Raising a lower bound one three-body moment at a time: one C–C σ bond and one C–O π bond of pyruvic acid with its C2–C4 bond stretched to 2.00 Å, with one electron removed

Pyruvic acid (C₃H₄O₃, SMILES CC(=O)C(=O)O, with its heavy atoms numbered from the left), with its C2–C4 bond stretched from 1.54 to 2.00 Å. Bond lengths in Å: C2–O3 1.20. We keep 4 electrons in 4 atom-centred combinations of RHF/6-31G orbitals, and freeze the other 42. They are 1 = p(C2), 2 = p(O3), 3 = sp(C2→C4), 4 = sp(C4→C2).

Let a_p and b_p remove an up and a down electron from orbital p, and E_pq = a_p†a_q + b_p†b_q. Then H = Σ h_pq E_pq + ½ Σ (pq|rs) (E_pq E_rs − δ_qr E_ps) is defined by these rounded integrals, with h_pq = h_qp and (pq|rs) = (qp|rs) = (rs|pq). Any others are set to zero. That can drop small repulsion integrals, apart from their mean field, which we add to h. With that and the rounding, this H is only a model of the active space. Energies are in millihartree.
h11 = −1558, h22 = −1614, h33 = −1680, h44 = −1504, h12 = −162, h13 = 2, h14 = −2, h23 = −1, h24 = −1, h34 = −241
(11|11) = 640, (11|22) = 369, (11|33) = 568, (11|44) = 308, (22|22) = 818, (22|33) = 360, (22|44) = 228, (33|33) = 669, (33|44) = 386, (44|44) = 711
(12|12) = 5, (13|13) = 51, (14|14) = 2, (23|23) = 3, (34|34) = 11
(11|12) = −7, (11|34) = −6, (22|12) = −15, (22|34) = −24, (33|12) = −11, (33|34) = 4, (44|12) = −4, (44|34) = 16
(13|14) = 2, (13|23) = −4, (23|24) = −2

Here we take one electron away, and keep the same orbitals and geometry.

E₀ is the lowest energy of this finite-basis H for N↑ = 2 up and N↓ = 1 down electrons. Write u_p = a_p†a_p and d_p = b_p†b_p for the occupations. ⟨H⟩ is linear in the moments, the expectation values of normal-ordered products, which make up the reduced density matrices (RDMs). As H is real, we can take the state to be real, so that a product and its adjoint have the same moment. Minimizing ⟨H⟩ over all values of the moments that meet a chosen set of necessary conditions is a semidefinite program, and gives a lower bound (the variational 2-RDM method, or bootstrap).

The N-representability conditions that we impose are:
- Sum rules: ⟨(N↑ − 2)X⟩ = ⟨(N↓ − 1)X⟩ = 0, where X is 1, a_p†a_q or b_p†b_q.
- Products of occupations have the moments of some probability distribution over determinants. Any other moment has the box bounds ±0.5.
- The square O†O has ⟨O†O⟩ ≥ 0 for every real combination O of the operators in a chosen basis, so that their moment matrix ⟨A†B⟩ is positive semidefinite. It has a block for each way of changing N↑ and N↓: a†a (with b†b and 1), a†b, b†a, aa, ba, bb, a†a†, a†b†, b†b†, a, b, a† and b†. Complete blocks give the P (pair), Q (hole pair) and G (particle–hole) conditions.

This H is small enough to diagonalize, so we do that first. To make a trial state, we take the main kets of the exact lowest state, and optimize and round their amplitudes. This trial state, which we don't normalize, gives an upper bound. In its kets, pq creates the singlet pair a_p†b_q† + a_q†b_p†, pp creates a_p†b_p†, and a lone p creates a_p†.
ψ = 50|34 2⟩ + 42|33 2⟩ + 33|44 2⟩ + 21|34 1⟩ + 16|33 1⟩ + 15|44 1⟩ − 3|11 2⟩
Its energy is U ≈ −4269.053, and its correlation energy, counted from the determinant of its most occupied natural orbitals, is 23. The orbitals hold 0.15, 0.85, 1.08 and 0.92 electrons. By the gap we mean U minus the lower bound, and by a gain or loss a rise or fall of the lower bound.

Let T be a product that moves one or two electrons, and let Π project on a pattern of occupations of some spin orbitals that T leaves alone, its spectators. The Cauchy–Schwarz inequality gives |⟨ΠT⟩| ≤ √(⟨ΠT†T⟩⟨ΠTT†⟩), which is the condition from a 2×2 moment matrix. For T = a1†a2, say, T†T = u2(1 − u1) and TT† = u1(1 − u2). So the right side has the probabilities of the determinants that ΠT acts on and leads to, and our distribution gives both. With one spectator for a T that moves two electrons, or two for a T that moves one, the left sides for all the patterns share a single new three-body moment z: the average of T times the spectators' occupations. Each confines z to an interval, and if the intervals don't meet, the minimizer is ruled out.

We start with these operators in the basis:
Complete blocks: aa, ba, bb
The bound is then −4292.18.

At each step we add one three-body moment with its inequalities. A candidate's conflict is the highest lower end of its intervals minus the lowest upper end, which is never positive in a true state. We work it out for every new moment whose patterns can all occur. Where it is positive, we shortlist the moments with the largest conflicts, the best by a cheap score that uses ψ, and a few at random. We try each candidate by solving again, and keep the best. Those that we show or work through are picked afterwards: the winner, and a random sample of the others. Choices are made before rounding, and ties or very near ties are broken arbitrarily. Gains, losses and computed bounds follow from the rounded gaps, so a very small gain or loss shows as zero. Moments, matrix entries, weights and other diagnostics are each rounded from unrounded values, so they can disagree in the last digits, or show as zero when small. Numbers are computed in floating point unless they are called proved. Proved bounds are rounded outwards, and the windows between them come from the printed numbers, as do percentages. By the minimizer we mean the optimal moments, taken near their analytic centre if they aren't unique.

Step 1. The gap is 23.13. We try 20 candidates, and show 9.
The off-diagonal moments that lower the minimizer's energy most, relative to ψ, are ⟨b1†b2⟩ = 0.05 (0.00 in ψ; coefficient −324 in ⟨H⟩, counting every term with this moment), ⟨a1†b1†b3a3⟩ = −0.048 (−0.014 in ψ; coefficient 102 in ⟨H⟩), ⟨d2a3†a4⟩ = 0.07 (0.00 in ψ; coefficient −48 in ⟨H⟩) and ⟨a1†b3†b1a3⟩ = −0.028 (0.000 in ψ; coefficient 102 in ⟨H⟩).
The minimizer's likeliest determinants have these probabilities (and in ψ): u2u4d3 0.28 (0.27), u2u3d4 0.28 (0.27), u2u3d3 0.12 (0.19), u3u4d2 0.059 (0.0000), u2u4d4 0.054 (0.12), u1u3d4 0.033 (0.048), u1u4d3 0.029 (0.048).
(a) Take T = a3†a4 and z = ⟨u2d3T⟩. The minimizer has ⟨T⟩ = 0.460 (0.477 in ψ; coefficient −482 in ⟨H⟩), ⟨u2T⟩ = 0.383 (0.407 in ψ; coefficient −44 in ⟨H⟩) and ⟨d3T⟩ = 0.215 (0.26 in ψ; coefficient 8 in ⟨H⟩).
For u2 = 1 and d3 = 1, |z| ≤ √(0.285 × 0.1185) = 0.184.
For u2 = 1 and d3 = 0, |⟨u2T⟩ − z| ≤ √(0.0758 × 0.289) = 0.148, so 0.235 ≤ z ≤ 0.531.
For u2 = 0 and d3 = 1, |⟨d3T⟩ − z| ≤ √(0.029 × 0.029) = 0.029, so 0.186 ≤ z ≤ 0.244.
For u2 = 0 and d3 = 0, |⟨T⟩ − ⟨u2T⟩ − ⟨d3T⟩ + z| ≤ √(0.058 × 0.0388) = 0.047, so 0.091 ≤ z ≤ 0.185.
The conflict is 0.051, and adding z gains 6.14.
(b) Take T = a2†b3†b2a4 and z = ⟨u3T⟩. The minimizer has ⟨T⟩ = −0.185 (0.00 in ψ; coefficient −4 in ⟨H⟩).
For u3 = 1, |z| ≤ √(0.0588 × 0.119) = 0.084.
For u3 = 0, |⟨T⟩ − z| ≤ √(0.028 × 0) = 0.000, so −0.185 ≤ z ≤ −0.185.
The conflict is 0.101, and adding z gains 0.42.
Other candidates:
T | spectators | conflict | gain
a3†a4 | u1, d2 | 0.073 | 8.64
a3†a4 | u2, d2 | 0.073 | 8.64
a3†b2†b3a4 | u1 | 0.031 | 0.03
b3†b4 | u2, u4 | 0.065 | 12.53
b3†b4 | u3, u4 | 0.037 | 12.13
a2†b3†b1a4 | u1 | 0.10 | 0.97
a2†b3†b1a4 | u3 | 0.10 | 0.97
We keep T = b3†b4 with spectators u2 and u4.

Step 2. The gap is 10.60. We try 21 candidates, and show 7.
Take T = a2†b1†b3a3 and z = ⟨u4T⟩. The minimizer has ⟨T⟩ = −0.067 (0.01 in ψ; coefficient −8 in ⟨H⟩).
For u4 = 1, |z| ≤ √(0 × 0.013) = 0.000.
For u4 = 0, |⟨T⟩ − z| ≤ √(0.024 × 0) = 0.000, so −0.067 ≤ z ≤ −0.067.
The conflict is 0.067, and adding z gains 1.81.
Other candidates:
T | spectators | conflict | gain
a3†a4 | u1, d4 | 0.037 | 6.72
b1†b2 | u2, u3 | 0.020 | 0.88
a1†b2†b4a3 | u2 | 0.085 | 1.37
a2†b3†b1a3 | u1 | 0.070 | 1.07
a2†b3†b1a3 | u4 | 0.070 | 1.07
a2†b3†b1a4 | u1 | 0.10 | 1.06
We keep T = a3†a4 with spectators u1 and d4.

Step 3. The gap is 3.88. We try 18 candidates, and show 10.
(a) Take T = a1†b1†b3a3 and z = ⟨u2T⟩. The minimizer has ⟨T⟩ = −0.055 (−0.01 in ψ; coefficient 102 in ⟨H⟩).
For u2 = 1, |z| ≤ √(0.19 × 0) = 0.000.
For u2 = 0, |⟨T⟩ − z| ≤ √(0 × 0.010) = 0.000, so −0.055 ≤ z ≤ −0.055.
The conflict is 0.055, and adding z gains 2.45.
(b) Take T = a2†b3†b2a4 and z = ⟨u1T⟩. The minimizer has ⟨T⟩ = −0.103 (0.00 in ψ; coefficient −4 in ⟨H⟩).
For u1 = 1, |z| ≤ √(0.023 × 0) = 0.000.
For u1 = 0, |⟨T⟩ − z| ≤ √(0.000094 × 0.19) = 0.004, so −0.107 ≤ z ≤ −0.099.
The conflict is 0.099, and adding z gains 0.68.
Other candidates:
T | spectators | conflict | gain
a1†a2 | u4, d1 | 0.0045 | 0.43
a1†a2 | u4, d4 | 0.039 | 1.23
a2†b1†b2a3 | u1 | 0.0012 | 0.00
a1†b2†b3a3 | u2 | 0.090 | 1.37
a1†b2†b3a3 | u4 | 0.090 | 1.37
a1†b2†b3a4 | u2 | 0.11 | 1.34
a2†b3†b2a3 | u1 | 0.082 | 0.70
a2†b3†b2a3 | u4 | 0.082 | 0.70
We keep T = a1†b1†b3a3 with spectator u2.

Step 4. The gap is 1.433. We try 17 candidates, and show 11.
The minimizer's likeliest determinants have these probabilities (and in ψ): u2u4d3 0.26 (0.27), u2u3d4 0.26 (0.27), u2u3d3 0.19 (0.19), u2u4d4 0.11 (0.12), u1u3d4 0.043 (0.048), u1u4d3 0.042 (0.048), u1u3d3 0.024 (0.028).
(a) Take T = a1†a2 and z = ⟨u3d4T⟩. The minimizer has ⟨T⟩ = 0.3569 (0.3541 in ψ; coefficient −324 in ⟨H⟩), ⟨u3T⟩ = 0.1850 (0.1867 in ψ; coefficient −14 in ⟨H⟩) and ⟨d4T⟩ = 0.1708 (0.1675 in ψ; coefficient −8 in ⟨H⟩).
For u3 = 1 and d4 = 1, |z| ≤ √(0.2592 × 0.04263) = 0.1051.
For u3 = 1 and d4 = 0, |⟨u3T⟩ − z| ≤ √(0.1958 × 0.03259) = 0.0799, so 0.1051 ≤ z ≤ 0.2649.
For u3 = 0 and d4 = 1, |⟨d4T⟩ − z| ≤ √(0.1122 × 0.02173) = 0.0494, so 0.1214 ≤ z ≤ 0.2202.
For u3 = 0 and d4 = 0, |⟨T⟩ − ⟨u3T⟩ − ⟨d4T⟩ + z| ≤ √(0.2660 × 0.05642) = 0.1225, so −0.1236 ≤ z ≤ 0.1214.
The conflict is 0.0163, and adding z gains 0.362.
(b) Take T = a2†b3†b1a3 and z = ⟨u1T⟩. The minimizer has ⟨T⟩ = −0.049 (0.00 in ψ; coefficient −8 in ⟨H⟩).
For u1 = 1, |z| ≤ √(0 × 0) = 0.000.
For u1 = 0, |⟨T⟩ − z| ≤ √(0 × 0.26) = 0.000, so −0.049 ≤ z ≤ −0.049.
The conflict is 0.049, and adding z gains 0.646.
Other candidates:
T | spectators | conflict | gain
a1†a2 | u4, d4 | 0.016 | 0.362
b1†b3 | u3, u4 | 0.028 | 0.050
a1†b3†b1a3 | u2 | 0.019 | 0.641
a2†b3†b1a3 | u4 | 0.049 | 0.646
a2†b3†b1a4 | u1 | 0.050 | 0.374
a2†b3†b1a4 | u3 | 0.050 | 0.374
a2†b3†b2a3 | u1 | 0.068 | 0.362
a2†b3†b2a4 | u1 | 0.069 | 0.303
a2†b3†b2a4 | u3 | 0.069 | 0.303
We keep T = a2†b3†b1a3 with spectator u1.

Step 5. The gap is 0.787. We try 15 candidates, and show 8.
(a) Take T = a1†a2 and z = ⟨u3d2T⟩. The minimizer has ⟨T⟩ = 0.3530 (0.3541 in ψ; coefficient −324 in ⟨H⟩), ⟨u3T⟩ = 0.1867 (0.18667 in ψ; coefficient −14 in ⟨H⟩) and ⟨d2T⟩ = 0.0036 (0.000 in ψ; coefficient −30 in ⟨H⟩).
For u3 = 1 and d2 = 1, |z| ≤ √(0.00125 × 0.0029) = 0.0019.
For u3 = 1 and d2 = 0, |⟨u3T⟩ − z| ≤ √(0.4613 × 0.07247) = 0.1828, so 0.0039 ≤ z ≤ 0.3695.
For u3 = 0 and d2 = 1, |⟨d2T⟩ − z| ≤ √(0 × 0.0075) = 0.0000, so 0.0036 ≤ z ≤ 0.0036.
For u3 = 0 and d2 = 0, |⟨T⟩ − ⟨u3T⟩ − ⟨d2T⟩ + z| ≤ √(0.3815 × 0.06503) = 0.1575, so −0.3202 ≤ z ≤ −0.0052.
The conflict is 0.0091, and adding z gains 0.212.
(b) Take T = a2†a4 and z = ⟨u1d4T⟩. The minimizer has ⟨T⟩ = 0.018 (0.000 in ψ; coefficient −2 in ⟨H⟩), ⟨u1T⟩ = 0.005 (0.000 in ψ; coefficient 0 in ⟨H⟩) and ⟨d4T⟩ = −0.036 (0.00 in ψ; coefficient 0 in ⟨H⟩).
For u1 = 1 and d4 = 1, |z| ≤ √(0.023 × 0.0060) = 0.012.
For u1 = 1 and d4 = 0, |⟨u1T⟩ − z| ≤ √(0.050 × 0.0017) = 0.009, so −0.004 ≤ z ≤ 0.014.
For u1 = 0 and d4 = 1, |⟨d4T⟩ − z| ≤ √(0 × 0.27) = 0.000, so −0.036 ≤ z ≤ −0.036.
For u1 = 0 and d4 = 0, |⟨T⟩ − ⟨u1T⟩ − ⟨d4T⟩ + z| ≤ √(0.00039 × 0.19) = 0.009, so −0.058 ≤ z ≤ −0.040.
The conflict is 0.036, and adding z gains 0.016.
Other candidates:
T | spectators | conflict | gain
a1†a2 | u4, d2 | 0.0091 | 0.212
a2†a3 | u1, d3 | 0.063 | 0.017
a2†a3 | u4, d4 | 0.059 | 0.014
a2†a4 | u1, d3 | 0.057 | 0.025
a2†a4 | u3, d3 | 0.057 | 0.025
a1†b4†b2a3 | u2 | 0.0043 | 0.005
We keep T = a1†a2 with spectators u3 and d2.

Step 6. The gap is 0.575. We try 15 candidates, and show 7.
(a) Take T = a2†a3 and z = ⟨u1d4T⟩. The minimizer has ⟨T⟩ = −0.008 (0.000 in ψ; coefficient −2 in ⟨H⟩), ⟨u1T⟩ = 0.003 (0.0000 in ψ; coefficient 0 in ⟨H⟩) and ⟨d4T⟩ = −0.071 (0.00 in ψ; coefficient 0 in ⟨H⟩).
For u1 = 1 and d4 = 1, |z| ≤ √(0.051 × 0) = 0.000.
For u1 = 1 and d4 = 0, |⟨u1T⟩ − z| ≤ √(0.026 × 0.0011) = 0.005, so −0.002 ≤ z ≤ 0.008.
For u1 = 0 and d4 = 1, |⟨d4T⟩ − z| ≤ √(0 × 0.12) = 0.000, so −0.071 ≤ z ≤ −0.071.
For u1 = 0 and d4 = 0, |⟨T⟩ − ⟨u1T⟩ − ⟨d4T⟩ + z| ≤ √(0.00030 × 0.27) = 0.009, so −0.069 ≤ z ≤ −0.051.
The conflict is 0.071, and adding z gains 0.013.
(b) Take T = a2†a4 and z = ⟨u1d3T⟩. The minimizer has ⟨T⟩ = 0.015 (0.000 in ψ; coefficient −2 in ⟨H⟩), ⟨u1T⟩ = 0.003 (0.0000 in ψ; coefficient 0 in ⟨H⟩) and ⟨d3T⟩ = 0.057 (0.00 in ψ; coefficient 0 in ⟨H⟩).
For u1 = 1 and d3 = 1, |z| ≤ √(0.044 × 0) = 0.000.
For u1 = 1 and d3 = 0, |⟨u1T⟩ − z| ≤ √(0.025 × 0.0011) = 0.005, so −0.002 ≤ z ≤ 0.008.
For u1 = 0 and d3 = 1, |⟨d3T⟩ − z| ≤ √(0 × 0.19) = 0.000, so 0.057 ≤ z ≤ 0.057.
For u1 = 0 and d3 = 0, |⟨T⟩ − ⟨u1T⟩ − ⟨d3T⟩ + z| ≤ √(0.00030 × 0.27) = 0.009, so 0.036 ≤ z ≤ 0.054.
The conflict is 0.057, and adding z gains 0.021.
Other candidates:
T | spectators | conflict | gain
a1†a3 | u2, d4 | 0.030 | 0.014
a2†a4 | u3, d4 | 0.046 | 0.020
a1†b1†b4a3 | u2 | 0.0010 | 0.005
a2†b3†b2a4 | u1 | 0.0035 | 0.001
a2†b4†b3a4 | u1 | 0.047 | 0.007
We keep T = a2†a4 with spectators u1 and d3.

Step 7. The gap is 0.554. We try 15 candidates, and show 11.
The minimizer's likeliest determinants have these probabilities (and in ψ): u2u3d4 0.27 (0.27), u2u4d3 0.27 (0.27), u2u3d3 0.19 (0.19), u2u4d4 0.12 (0.12), u1u3d4 0.051 (0.048), u1u4d3 0.044 (0.048), u1u3d3 0.026 (0.028).
(a) Take T = b1†b3 and z = ⟨u3u4T⟩. The minimizer has ⟨T⟩ = 0.0157 (0.000 in ψ; coefficient 4 in ⟨H⟩), ⟨u3T⟩ = 0.0051 (0.000 in ψ; coefficient 0 in ⟨H⟩) and ⟨u4T⟩ = 0.0074 (0.000 in ψ; coefficient 0 in ⟨H⟩).
For u3 = 1 and u4 = 1, |z| ≤ √(0.00000073 × 0.00028) = 0.0000.
For u3 = 1 and u4 = 0, |⟨u3T⟩ − z| ≤ √(0.22 × 0.0000000030) = 0.0000, so 0.0051 ≤ z ≤ 0.0051.
For u3 = 0 and u4 = 1, |⟨u4T⟩ − z| ≤ √(0.31 × 0.0000017) = 0.0007, so 0.0067 ≤ z ≤ 0.0081.
For u3 = 0 and u4 = 0, |⟨T⟩ − ⟨u3T⟩ − ⟨u4T⟩ + z| ≤ √(0.00000015 × 0.0011) = 0.0000, so −0.0032 ≤ z ≤ −0.0032.
The conflict is 0.0099, and adding z gains 0.017.
(b) Take T = a2†b4†b3a4 and z = ⟨u1T⟩. The minimizer has ⟨T⟩ = 0.0179 (0.000 in ψ; coefficient 0 in ⟨H⟩).
For u1 = 1, |z| ≤ √(0.044 × 0) = 0.0000.
For u1 = 0, |⟨T⟩ − z| ≤ √(0.00000073 × 0.27) = 0.0004, so 0.0175 ≤ z ≤ 0.0183.
The conflict is 0.0175, and adding z gains 0.004.
Other candidates:
T | spectators | conflict | gain
a2†a3 | u4, d3 | 0.013 | 0.009
a2†a4 | u1, d1 | 0.010 | 0.021
a2†a4 | u1, d4 | 0.011 | 0.023
a2†a4 | u3, d1 | 0.010 | 0.021
a2†a4 | u3, d4 | 0.011 | 0.023
b1†b4 | u1, u2 | 0.018 | 0.019
b1†b4 | u3, u4 | 0.011 | 0.022
b3†b4 | u2, u3 | 0.0011 | 0.024
a1†b3†b4a2 | u3 | 0.0034 | 0.055
We keep T = a1†b3†b4a2 with spectator u3.

Step 8. The gap is 0.499. We try 15 candidates, and show 11.
(a) Take T = a1†a2 and z = ⟨u3d4T⟩. The minimizer has ⟨T⟩ = 0.35210 (0.3541 in ψ; coefficient −324 in ⟨H⟩), ⟨u3T⟩ = 0.19020 (0.187 in ψ; coefficient −14 in ⟨H⟩) and ⟨d4T⟩ = 0.17154 (0.167 in ψ; coefficient −8 in ⟨H⟩).
For u3 = 1 and d4 = 1, |z| ≤ √(0.2742 × 0.05082) = 0.11805.
For u3 = 1 and d4 = 0, |⟨u3T⟩ − z| ≤ √(0.1931 × 0.02666) = 0.07175, so 0.11845 ≤ z ≤ 0.26195.
For u3 = 0 and d4 = 1, |⟨d4T⟩ − z| ≤ √(0.1169 × 0.02449) = 0.05351, so 0.11803 ≤ z ≤ 0.22505.
For u3 = 0 and d4 = 0, |⟨T⟩ − ⟨u3T⟩ − ⟨d4T⟩ + z| ≤ √(0.2687 × 0.04362) = 0.10826, so −0.09862 ≤ z ≤ 0.11790.
The conflict is 0.00055, and adding z gains 0.023.
(b) Take T = a1†b2†b3a3 and z = ⟨u2T⟩. The minimizer has ⟨T⟩ = −0.0040 (0.000 in ψ; coefficient −8 in ⟨H⟩).
For u2 = 1, |z| ≤ √(0.19 × 0) = 0.0000.
For u2 = 0, |⟨T⟩ − z| ≤ √(0.00000079 × 0.00027) = 0.0000, so −0.0040 ≤ z ≤ −0.0040.
The conflict is 0.0040, and adding z gains 0.007.
Other candidates:
T | spectators | conflict | gain
a2†a3 | u1, d3 | 0.013 | 0.015
a2†a3 | u4, d3 | 0.013 | 0.015
b1†b3 | u3, u4 | 0.011 | 0.018
b1†b4 | u1, u2 | 0.017 | 0.020
b1†b4 | u3, u4 | 0.010 | 0.023
a2†b2†b4a4 | u3 | 0.0015 | 0.002
a2†b3†b4a3 | u4 | 0.025 | 0.005
a2†b4†b3a3 | u1 | 0.018 | 0.002
a2†b4†b3a3 | u4 | 0.018 | 0.002
We keep T = a1†a2 with spectators u3 and d4.

Step 9. The gap is 0.476. We try 15 candidates, and show 9.
(a) Take T = a1†a2 and z = ⟨u4d1T⟩. The minimizer has ⟨T⟩ = 0.35189 (0.3541 in ψ; coefficient −324 in ⟨H⟩), ⟨u4T⟩ = 0.16214 (0.167 in ψ; coefficient −8 in ⟨H⟩) and ⟨d1T⟩ = 0.00074 (0.0000 in ψ; coefficient −14 in ⟨H⟩).
For u4 = 1 and d1 = 1, |z| ≤ √(0 × 0.000043) = 0.00000.
For u4 = 1 and d1 = 0, |⟨u4T⟩ − z| ≤ √(0.3856 × 0.06835) = 0.16234, so −0.00020 ≤ z ≤ 0.32448.
For u4 = 0 and d1 = 1, |⟨d1T⟩ − z| ≤ √(0 × 0.00000000014) = 0.00000, so 0.00074 ≤ z ≤ 0.00074.
For u4 = 0 and d1 = 0, |⟨T⟩ − ⟨u4T⟩ − ⟨d1T⟩ + z| ≤ √(0.4672 × 0.07736) = 0.19011, so −0.37912 ≤ z ≤ 0.00110.
The conflict is 0.00074, and adding z gains 0.092.
(b) Take T = a2†b3†b4a3 and z = ⟨u1T⟩. The minimizer has ⟨T⟩ = −0.025 (0.000 in ψ; coefficient 0 in ⟨H⟩).
For u1 = 1, |z| ≤ √(0.050 × 0) = 0.000.
For u1 = 0, |⟨T⟩ − z| ≤ √(0 × 0.27) = 0.000, so −0.025 ≤ z ≤ −0.025.
The conflict is 0.025, and adding z gains 0.009.
Other candidates:
T | spectators | conflict | gain
a2†a3 | u4, d3 | 0.013 | 0.018
a2†a4 | u3, d4 | 0.012 | 0.034
b1†b4 | u1, u2 | 0.019 | 0.026
a2†b3†b4a3 | u4 | 0.025 | 0.009
a1†b4†b3a3 | u2 | 0.0044 | 0.001
a2†b4†b3a4 | u1 | 0.033 | 0.014
a2†b4†b3a4 | u3 | 0.033 | 0.014
We keep T = a1†a2 with spectators u4 and d1.

Step 10. The gap is 0.384. We try 15 candidates, and show 8.
The minimizer's likeliest determinants have these probabilities (and in ψ): u2u3d4 0.28 (0.27), u2u4d3 0.27 (0.27), u2u3d3 0.19 (0.19), u2u4d4 0.12 (0.12), u1u3d4 0.049 (0.048), u1u4d3 0.044 (0.048), u1u3d3 0.027 (0.028).
(a) Take T = a2†a4 and z = ⟨u1d4T⟩. The minimizer has ⟨T⟩ = 0.0116 (0.000 in ψ; coefficient −2 in ⟨H⟩), ⟨u1T⟩ = 0.0022 (0.0000 in ψ; coefficient 0 in ⟨H⟩) and ⟨d4T⟩ = 0.0138 (0.000 in ψ; coefficient 0 in ⟨H⟩).
For u1 = 1 and d4 = 1, |z| ≤ √(0.024 × 0.0000024) = 0.0002.
For u1 = 1 and d4 = 0, |⟨u1T⟩ − z| ≤ √(0.0444 × 0.00121) = 0.0073, so −0.0051 ≤ z ≤ 0.0095.
For u1 = 0 and d4 = 1, |⟨d4T⟩ − z| ≤ √(0 × 0.28) = 0.0000, so 0.0138 ≤ z ≤ 0.0138.
For u1 = 0 and d4 = 0, |⟨T⟩ − ⟨u1T⟩ − ⟨d4T⟩ + z| ≤ √(0.000303 × 0.192) = 0.0076, so −0.0032 ≤ z ≤ 0.0120.
The conflict is 0.0136, and adding z gains 0.022.
(b) Take T = a2†b3†b4a3 and z = ⟨u1T⟩. The minimizer has ⟨T⟩ = −0.025 (0.000 in ψ; coefficient 0 in ⟨H⟩).
For u1 = 1, |z| ≤ √(0.049 × 0.00027) = 0.004.
For u1 = 0, |⟨T⟩ − z| ≤ √(0 × 0.27) = 0.000, so −0.025 ≤ z ≤ −0.025.
The conflict is 0.021, and adding z gains 0.007.
Other candidates:
T | spectators | conflict | gain
a2†a3 | u1, d3 | 0.014 | 0.010
a2†a3 | u1, d4 | 0.013 | 0.007
b1†b3 | u1, u2 | 0.014 | 0.016
a2†b3†b4a3 | u4 | 0.021 | 0.007
a2†b4†b1a3 | u1 | 0.00061 | 0.004
a2†b4†b3a4 | u1 | 0.032 | 0.011
We keep T = a2†a4 with spectators u1 and d4.

With 10 three-body moments, the bound is −4269.415 and the gap is 0.362. We stop here to keep the program small. This is what each of the earlier moments is now worth:
T | spectators | gain when added | loss if removed now
b3†b4 | u2, u4 | 12.53 | 4.99
a3†a4 | u1, d4 | 6.72 | 6.43
a1†b1†b3a3 | u2 | 2.45 | 0.682
a2†b3†b1a3 | u1 | 0.646 | 0.336
a1†a2 | u3, d2 | 0.212 | 0.010
a2†a4 | u1, d3 | 0.021 | 0.013
a1†b3†b4a2 | u3 | 0.055 | 0.086
a1†a2 | u3, d4 | 0.023 | 0.069
a1†a2 | u4, d1 | 0.092 | 0.080
Adding all the 230 other such moments whose patterns can all occur would leave a gap of 0.246.
For comparison, complete P, Q and G conditions with our distribution over determinants but none of these inequalities would leave a gap of 0.226. Adding the T1 and T2 conditions as well, ⟨O†O + OO†⟩ ≥ 0 for every cubic O, would leave 0.219.

The sum-of-squares certificate for the conditions that we chose, rounded to rational numbers and verified in exact arithmetic, proves E₀ ≥ −4269.416.

With the trial state, we have proved −4269.416 ≤ E₀ ≤ −4269.053, a window of 0.363, or 1.6% of ψ's correlation energy. Our earlier diagonalization gave E₀ ≈ −4269.273, so the lower bound is off by 0.143 and the upper by 0.220.